Temple and Lehmann bounds for a linear potential with an exponential centre in the s wave

In the continuum in three dimensions, H = −∇² + V(r) (ħ = 1, mass ½), with V(r) = r − 2e^(−r). Bound the lowest level E with ℓ = 0, using N-term polynomials in r times r e^(−r) or in r² times r e^(−0.35r²) as reduced radial functions. Errors are relative to the kinetic energy.

Bounds are rounded outwards (lower ones down, upper ones up), and Temple's parameter ρ is rounded down. Errors and the gap come from the printed numbers.

Temple's bound, E ≥ ⟨H⟩ − σ²/(ρ − ⟨H⟩) with σ² = ⟨H²⟩ − ⟨H⟩², follows from (H − E)(H − ρ) ≥ 0. It needs a ρ above ⟨H⟩ and no higher than the rest of this sector's spectrum. Interval arithmetic shows V ≥ 4.926 − 0.011664/sinh²(0.36r) − 5.46006096 sech²(0.36r). That Pöschl–Teller potential, a constant plus α²s(s − 1)/sinh²(αr) − α²b(b + 1) sech²(αr) with α = 0.36, s = 0.9 and b = 6.01, adds −α²(b − s − 2n)² to that constant for n nodes. It therefore has its second level at 4.926 − (0.36·3.11)² ≈ 3.672, so take ρ = 3.6. For reference, node counting gives 1.7765428 < E < 1.7765429, with a kinetic energy near 1.00. The tables give the N-term Ritz upper bound, that state's variance and Temple bound, and Lehmann's lower bound. Brackets give errors from the middle of the node count's interval.

For u = r e^(−r), Hu/u = 2/r − 1 + r − 2e^(−r). ⟨1/r⟩ = 1, ⟨r⟩ = 3/2 = 1.5 and ⟨e^(−r)⟩ = 8/27 ≈ 0.296296, so ⟨H⟩ ≈ 1.90741. The square is 4/r² − 4/r + 5 − 2r + r² − 8e^(−r)/r + 4e^(−r) − 4r e^(−r) + 4e^(−2r), so ⟨H²⟩ ≈ 8.0000 − 4.0000 + 5.0000 − 3.0000 + 3.0000 − 3.5556 + 1.1852 − 1.1852 + 0.5000 ≈ 5.9444 and σ² ≈ 2.3062. Temple subtracts 2.3062/1.6926 ≈ 1.363.
With u normalized and ru added, the matrices of 1, H and H² are S ≈ [[1, 1.5], [1.5, 3]], H ≈ [[1.90741, 2.90741], [2.90741, 7.70988]] and G ≈ [[5.94444, 4.20216], [4.20216, 25.4511]]. From the unrounded entries, Ritz's equation is λ² − 6.27984λ + 8.33714 ≈ 0. Lehmann's bound, the best Temple bound in the span, is the root below ρ of det(G − ρH − λ(H − ρS)), here λ² − 24.9105λ + 37.7724 ≈ 0.
N | Ritz | its σ² | its Temple bound | Lehmann
1 | 1.91 (13%) | 2.31 | 0.54 (124%) | 0.54 (124%)
2 | 1.91 (13%) | 2.56 | 0.39 (139%) | 1.62 (16%)
3 | 1.814 (3.7%) | 0.415 | 1.58 (20%) | 1.759 (1.8%)
4 | 1.7798 (0.33%) | 0.0348 | 1.760 (1.7%) | 1.7702 (0.63%)
6 | 1.77747 (0.093%) | 0.0475 | 1.751 (2.6%) | 1.7731 (0.34%)
8 | 1.776569 (0.0026%) | 0.000312 | 1.77639 (0.015%) | 1.77644 (0.010%)
At N = 8 (80 ms), the Ritz state's innermost 1% of probability carries 16% of σ², and its outermost 1% carries 69%. The node count's ρ = 3.8 would take Lehmann's bound to 1.776497 (0.0046%).

For u = r e^(−0.35r²), Hu/u = 2.1 + r − 0.49r² − 2e^(−r). ⟨r⟩ = 2√70/(7√π) ≈ 1.348671, ⟨r²⟩ = 15/7 ≈ 2.142857 and ⟨e^(−r)⟩ ≈ 0.3008751, so ⟨H⟩ ≈ 1.796921. The square is 4.41 + 4.2r − 1.058r² − 0.98r³ + 0.2401r⁴ − 8.4e^(−r) − 4r e^(−r) + 1.96r²e^(−r) + 4e^(−2r), so ⟨H²⟩ ≈ 4.41000000 + 5.66441846 − 2.26714286 − 3.77627898 + 1.83750000 − 2.52735076 − 1.28433906 + 0.81415671 + 0.46183501 ≈ 3.332799 and σ² ≈ 0.10387. Temple subtracts 0.10387/1.8031 ≈ 0.05761.
Adding r²u gives S ≈ [[1, 2.14286], [2.14286, 7.65306]], H ≈ [[1.79692, 3.77257], [3.77257, 20.3268]] and G ≈ [[3.3328, 6.81188], [6.81188, 65.6249]]. From the unrounded entries, Ritz's equation is λ² − 5.85080λ + 7.28251 ≈ 0. Lehmann's is λ² − 6.80667λ + 8.81669 ≈ 0.
N | Ritz | its σ² | its Temple bound | Lehmann
1 | 1.797 (2.0%) | 0.104 | 1.739 (3.8%) | 1.739 (3.8%)
2 | 1.7961 (2.0%) | 0.105 | 1.737 (4.0%) | 1.740 (3.7%)
3 | 1.7786 (0.21%) | 0.0248 | 1.764 (1.3%) | 1.766 (1.1%)
4 | 1.7781 (0.16%) | 0.0198 | 1.7672 (0.93%) | 1.7678 (0.87%)
6 | 1.77689 (0.035%) | 0.00715 | 1.7729 (0.36%) | 1.7731 (0.34%)
8 | 1.77667 (0.013%) | 0.00348 | 1.7747 (0.18%) | 1.7748 (0.17%)
At N = 8 (2.1 s), the Ritz state's innermost 1% of probability carries 40% of σ², and its outermost 1% carries 7%.

With ρ = 3.6, the tables give at best 1.77644 ≤ E ≤ 1.776569, a gap of 0.013%.